18 spin-polarized electrons on Haldane's sphere at 2l = 27 with softened Coulomb repulsion in graphene's n = 1 level

N = 18 spin-polarized electrons share the 28 orbitals of one Landau level on a sphere, a finite shell with l = 27/2. That is the value 2l = (5/3) N − 3 of the Read–Rezayi ν = 3/5 state. With n_m the number of pairs of angular momentum 2l − m (m odd), and Haldane's pseudopotentials V_m as coefficients,
H = 0.3142 n₁ + 0.2552 n₃ + 0.2195 n₅ + 0.1963 n₇ + 0.1803 n₉ + 0.1687 n₁₁ + 0.1601 n₁₃ + 0.1535 n₁₅ + 0.1485 n₁₇ + 0.1447 n₁₉ + 0.1419 n₂₁ + 0.14 n₂₃ + 0.1388 n₂₅ + 0.1383 n₂₇.
These are the rounded values for 1/√(r² + 4) (in units of e²/εℓ) in graphene's n = 1 level (equal parts of n = 0 and n = 1), with r the chord in magnetic lengths ℓ and radius √13. There is no neutralizing background. Bound the ground-state energy E.

Bounds are rounded outwards (lower ones down, upper ones up), and the certificate's constant down. Gaps come from the printed numbers, and the shares of the excess are rounded to sum to 100%.

The 14 numbers n_m ≥ 0 sum to 153. Spread evenly over the pair states they give 31.2951, the mean energy of all 1.3×10⁷ states. The occupations 0011111111100000011111111100 of the L_z orbitals give E ≤ 30.9088. An unrestricted determinant (0.3 s) gives E ≤ 30.8496. The best vector in 246,448 occupation states (53 s) gives E ≤ 30.7637. Gaps to the best upper bound are given as shares of the 0.5314 gained below that mean.

Minimizing ⟨H⟩ over mean n_m, under conditions that every state obeys, bounds E from below. The rank-k density multipole has the square G_k = 18 + 2 Σ R_k(m) n_m ≥ 0, where the 6j symbol in R_k(m) = 28(−1)^m{27/2 27/2 27−m; 27/2 27/2 k} makes it a polynomial in x = (27 − m)(28 − m)/391.5 − 1: R₁ = x, R₂ = (783 x² + 2 x − 261)/520. The ten holes form h_m = n_m − (2/7) w_m ≥ 0 pairs in a channel of w_m states, so n₁ ≥ 106/7, n₃ ≥ 14, n₅ ≥ 90/7 and so on.
With G₁ alone, the minimum 28.4166 has n₇ = 675/13 and n₉ ≈ 101.08, where R₁ ≈ 0.073, −0.126 and G₁ = 0. Dually, with rounded multipliers, every V_m ≥ 0.1904 + 0.0803 R₁, and Σ R_k n_m ≥ −9, so E ≥ 153·0.1904 − 9·0.0803 ≥ 28.4085.
With G₁ and G₂ alone, the minimum 29.9647 has n₅ ≈ 90.04, n₇ ≈ 25.75 and n₂₇ ≈ 37.21, where R₂ ≈ −0.372, −0.494, 1.000 and G₁ = G₂ = 0. Dually, again with rounded multipliers, every V_m ≥ 0.2027 + 0.0909 R₁ + 0.0265 R₂, so E ≥ 153·0.2027 − 9·0.1174 ≥ 29.9565.
With G₁, …, G₃ alone, the minimum 30.5818 has n₃ ≈ 51.47, n₅ ≈ 29.06, n₁₅ ≈ 61.25 and n₁₇ ≈ 11.22, where R₃ ≈ −0.424, −0.384, 0.363, 0.154 and G₁ = G₂ = G₃ = 0.
With G₁, …, G₄ alone, the minimum 30.6958 has n₁ ≈ 3.98, n₃ ≈ 58.07, n₁₁ ≈ 47.00, n₁₃ ≈ 28.35 and n₂₇ ≈ 15.60, where R₄ ≈ −0.235, −0.359, 0.075, −0.223, 1.000 and G₁ = G₂ = G₃ = G₄ = 0.
Each row gives the bound, and the multipole that its minimum violates most, both from unrounded n_m.
conditions | E ≥ | gap | worst multipole | time
G_k, k ≤ 1 | 28.4166 | 442% | G₂ = −130 | <1 ms
G_k, k ≤ 2 | 29.9647 | 150% | G₃ = −132 | <1 ms
G_k, k ≤ 3 | 30.5818 | 34% | G₄ = −74 | <1 ms
G_k, k ≤ 4 | 30.6958 | 13% | G₁₁ = −65 | 1 ms
G_k, k ≤ 5 | 30.7191 | 8.4% | G₉ = −23 | 1 ms
G_k, k ≤ 6 | 30.7193 | 8.4% | G₁₁ = −26 | 2 ms
G_k, k ≤ 8 | 30.7193 | 8.4% | G₁₁ = −26 | 2 ms
G_k, k ≤ 10 | 30.7195 | 8.3% | G₁₁ = −32 | 3 ms
G_k, k ≤ 12 | 30.7204 | 8.1% | G₁₃ = −20 | 4 ms
G_k, k ≤ 16 | 30.7229 | 7.7% | G₂₃ = −1.1 | 5 ms
G_k, k ≤ 20 | 30.7229 | 7.7% | G₂₃ = −1.1 | 9 ms
G_k, k ≤ 27 | 30.7229 | 7.7% | all ≥ 0 | 10 ms
all G_k, holes | 30.7352 | 5.4% | all ≥ 0 | 20 ms
Onsager's choice, subtracting the potential's own multipole expansion, gives 30.7126 (gap 9.6%).

A rounded certificate for the full linear program subtracts
0.05133 G₁ + 0.02076 G₂ + 0.00644 G₃ + 0.00121 G₄ + 0.00004 G₇ + 0.00006 G₁₃ + 0.00011 G₁₄ + 0.00015 G₁₅ + 0.00009 G₁₆ + 0.00391 h₁ + 0.00009 h₉ + 0.00006 h₂₅ + 0.00005 h₂₇
from H, leaving the constant −1.3831600 and pair energies ≥ 0.2099198. So E ≥ 153·0.2099198 − 1.3831600 ≥ 30.7345. The best trial state's excess of 0.0292 over that sits, by unrounded values, in G₃ (39%), G₄ (24%) and G₂ (23%), with the other 14% in smaller terms. The unrounded certificate, which isn't printed, proves the stronger 30.7352.

For cubic O, O†O + OO† has no three-body part, so it constrains the n_m too. Its positivity for O = a†a†a† (T1: 36 blocks up to 5×5, 60 ms) gives 30.7353 (gap 5.3%). Adding O = a†a†a (T2: 40 blocks up to 14×14, 0.1 s) gives 30.7569 (gap 1.3%). In all, 30.7569 ≤ E ≤ 30.7637, with the lower bound from the run with T2, whose own certificate isn't printed.

The mean n_m for m ≤ 19 at each optimum, and the structure factor from all the unrounded n_m (uncertified):
m | x | spread evenly | linear program | + T1, T2 | best trial
1 | 0.79 | 21.45 | 15.14 | 15.14 | 15.21
3 | 0.53 | 19.83 | 18.97 | 23.02 | 23.56
5 | 0.29 | 18.21 | 30.91 | 21.03 | 19.99
7 | 0.07 | 16.60 | 13.12 | 16.85 | 16.36
9 | −0.13 | 14.98 | 10.57 | 13.91 | 14.48
11 | −0.31 | 13.36 | 9.77 | 12.52 | 13.36
13 | −0.46 | 11.74 | 12.90 | 11.77 | 12.13
15 | −0.60 | 10.12 | 16.66 | 10.88 | 10.58
17 | −0.72 | 8.50 | 8.08 | 9.41 | 8.83
19 | −0.82 | 6.88 | 6.01 | 7.48 | 7.06
G_k/18 for k = 1, …, 12, linear program: 0, 0, 0, 0, 1.42, 1.25, 0, 0.15, 0.69, 0.52, 1.00, 0.62.
+ T1, T2: 0.00, 0.01, 0.07, 0.27, 0.94, 0.79, 0.67, 0.59, 0.50, 0.43, 0.36, 0.31.
Best trial: 0.00, 0.02, 0.10, 0.33, 0.74, 0.87, 0.74, 0.60, 0.49, 0.39, 0.32, 0.28.

Adding ⟨H⟩ ≤ 30.7637 and extremizing each quantity proves that every ground state has 15.14 ≤ ⟨n₁⟩ ≤ 15.97, 20.78 ≤ ⟨n₃⟩ ≤ 24.41, 9.50 ≤ ⟨G₆⟩ ≤ 22.04 and G₁ ≤ 0.134. As L(L + 1) = 195.75 G₁, its angular momentum is L ≤ 4, out of a possible 90.